Glauber dynamics of the Ising antiferromagnet on the pyrochlore lattice

Every site of the pyrochlore lattice (each site has 6 neighbours) has a spin + or −. A configuration's weight has a factor 4/5 per bond with equal spins. At rate 1 each site is redrawn given the rest. Bound the generator's least nonzero decay rate Δ, for all large periodic systems whose sides are multiples of 6 cells.

All bounds and ranges are rounded outwards (lower limits down, upper ones up). The percentage width comes from the printed bounds.

Dobrushin's bound. A one-site difference between two coupled copies heals at rate 1. It spreads to a neighbour no faster than its influence, the total variation by which it changes that neighbour's law. So Δ ≥ 1 − Σ influence. Throughout, outside neighbours are treated as independent, even if shared or adjacent, which only adds cases. A site's law, as one neighbour (the partner) changes, with one row for each value of its odds:
other neighbours | odds +:− without the partner | P(+) if the partner is +, − | influence (decimals rounded up)
+++++ | 1024:3125 | 4096/19721, 256/881 | 0.0829
++++− | 64:125 | 256/881, 16/41 | 0.0997
+++−− | 4:5 | 16/41, 1/2 | 9/82
++−−− | 5:4 | 1/2, 25/41 | 9/82
+−−−− | 125:64 | 25/41, 625/881 | 0.0997
−−−−− | 3125:1024 | 625/881, 15625/19721 | 0.0829
Here 1 − (6·9/82) gives Δ ≥ 14/41.

Pairs. Minus the generator is a sum H of projectors hₓ = 1 − (conditional average over site x), which commute unless adjacent, so H² ≥ H + Σ{h,h′} over bonds. Also {h,h′} ≥ −c(h + h′), with c the two sites' maximal correlation given the rest. The largest distinct values:
their odds without each other | joint weights | c²
4:5, 4:5 | [[16,25], [25,25]] | 225²/(41·50·41·50) = 81/6724
So the largest c equals the largest influence, and this gains nothing on Dobrushin.

Clusters. A semidefinite program shares the products in H² among the bonds and the connected sets of k sites, so that each set's Σb{h,h′} + Σah is ≥ 0 for every boundary. Then Δ ≥ 1 − Σa, summed over the sets that contain a site.
k | shapes | boundary cases | Δ ≥ (each a constant) | Δ ≥ (each a depends on the neighbours) | unknowns in the latter | seconds
2 | 1 | 21 | 0.341 | 0.359 | 12 | 0.03
3 | 2 | 161 | 0.670 | 0.677 | 57 | 0.3
4 | 3 | 881 | 0.782 | 0.7852 | 125 | 12
Without the positive products of non-neighbours, k = 4 gives 0.7852.

Upper bound. Δ ≤ ⟨H²⟩/⟨H⟩ for any test function. Take Σεₓuₓ, with u = 1, −1 on +, − and ε having phases in multiples of π/3 whose differences have mean cosine −1/3 (averaging over the pattern's symmetric images gives every such bond that mean). With dₓ = hₓuₓ, the ratio is 1 + 2Σ_bonds Re(ε*ε′)⟨dd′⟩/Σ_sites |ε|²⟨d²⟩. Each average lies between its extremes over all boundary conditions of a surrounding patch:
patch | ⟨d²⟩ | ⟨dd′⟩ | Δ ≤
10 sites (0.03 s) | 0.924 to 0.948 | 0.096 to 0.101 | 0.798
14 sites (0.06 s) | 0.93 to 0.947 | 0.097 to 0.101 | 0.7952
20 sites (1 s) | 0.937 to 0.946 | 0.098 to 0.101 | 0.7929
Per cell, the last is 1 + (−8·0.098)/(4·0.946). So 0.7852 ≤ Δ ≤ 0.7929, a width of 0.97% of the upper bound.